The mean radius and mean inverse square radius of a valence electron in Hellmann's pseudopotential, for l = 1

One particle moves in the 3D continuum with H = −½∇² + V, where V = −1/r + exp(−2r)/(2r). Its lowest state with angular momentum l = 1 is ψ, with energy E₀. Enclose the mean radius ⟨r⟩ and the mean inverse square radius ⟨1/r²⟩, using trial functions that are r exp(−κr) times a polynomial of n terms. Bounds are rounded outwards. Widths are taken from the printed bounds; other table entries, intermediate steps and diagnostics use unrounded values.

The bound τ is rounded up, except where it multiplies another number. The table's energies E and the margin after “within” are rounded up too.

The core term is positive, so V ≥ −1/r, and the second l = 1 level is at least that Coulomb problem's, β = −1/18.

Take the radial trial function φ = g = r exp(−r/2). Averages over the density g²r² are [rᵏ exp(−μr)] = (1/24)(k + 4)!/(1 + μ)^(k + 5). Hφ = hg, with h = −1/8 + exp(−2r)/(2r). So E = [h] = −1/8 + 1/648 = −10/81 ≈ −0.12346, and [h²] = 1/64 − 1/2592 + 1/6000 = 9983/648000 ≈ 0.0154059, which before rounding leaves the variance σ² ≈ 0.00016429. By Temple and Eckart, φ's angle to ψ has tan θ ≤ τ = σ/(β − E) = 0.012817/0.067901 ≈ 0.1888.

A small angle alone does not bound an unbounded A. But expanding ⟨ψ|A|φ⟩ about either state shows that their means differ by at most τ(Δ + Δ_ψ), where Δ and Δ_ψ are the standard deviations of A in φ and ψ. For A = r, φ has ⟨A⟩ = 5 and ⟨A²⟩ = 30, so Δ = 2.236. The gap limits ψ's spread: Aψ's excited part has the energy ½⟨A′²⟩, so Δ_ψ² ≤ ⟨A′²⟩/(2(β − E)) ≤ 2.714². So ⟨A⟩ ≤ 5.000 + 0.1888×(2.236 + 2.714) ≈ 5.935. From below, A ≥ 0 is enough (Weinhold): ⟨A⟩ ≥ ⟨ψ|A|φ⟩²/5.000 ≥ (5.000 − 0.1888×2.236)²/(5.000(1 + τ²)) ≈ 4.047.

For A = 1/r², Hardy's inequality for l = 1 gives A ≤ 8T/9. For l = 1, the kinetic energy T obeys T/2 − 1/r ≥ −1/4, so T ≤ 2(H + 1/4). The error δ = φ − ψ cos θ has ‖δ‖² ≤ τ²/(1 + τ²) = 0.03442 and, by Temple, ⟨δ|H − E₀|δ⟩ = E − E₀ ≤ σ²/(β − E) = 0.00242. So ⟨δ|T|δ⟩ ≤ 2(0.00242 + 0.0344×0.1265) ≈ 0.0136. In φ, ⟨A⟩ = 1/12 ≈ 0.08333, and since √⟨A⟩ is a norm, cos θ √⟨A⟩ in ψ is within 0.110 of 0.2887. That gives [0.032, 0.165].

Each row takes the round κ with the least τ, in a range set by a numerical estimate of ⟨r⟩, with round coefficients up to n = 2 and Ritz vectors beyond, all evaluated in exact rationals. The times leave out the search:
n | κ | ms | E | σ | τ | ⟨r⟩ in φ | in ψ | ⟨1/r²⟩ in φ | in ψ
1 | 1/2 | 0.3 | −0.123456 | 0.0128 | 0.189 | 5.000 | [4.04, 5.94] | 0.08333 | [0.032, 0.165]
2 | 3/5 | 0.8 | −0.123424 | 0.00635 | 0.0936 | 4.960 | [4.53, 5.42] | 0.08000 | [0.051, 0.116]
3 | no smaller τ found | – | – | – | – | – | – | – | –
4 | 2/3 | 3 | −0.123555 | 0.00296 | 0.0435 | 5.079 | [4.87, 5.30] | 0.07911 | [0.0654, 0.0944]
6 | 4/5 | 5 | −0.123556 | 0.000707 | 0.0104 | 5.080 | [5.032, 5.132] | 0.07910 | [0.0756, 0.0826]
8 | 4/5 | 9 | −0.123557 | 0.000126 | 0.00185 | 5.081 | [5.072, 5.091] | 0.07909 | [0.0784, 0.0798]
12 | 4/5 | 19 | −0.123557 | 1.03×10⁻⁵ | 0.000152 | 5.0811 | [5.0804, 5.0819] | 0.07909 | [0.07903, 0.07914]

The last intervals are 0.030% and 0.14% of their middles wide. Finite differences (uncertified) give ⟨r⟩ = 5.081 and ⟨1/r²⟩ = 0.07909, and the rest of the spectrum from −0.0551, so β keeps 99% of the gap. The worked φ's true tan θ is 0.019, against 0.19. For ⟨r⟩, the true Δ_ψ is 2.25, against the last row's bound of 2.72.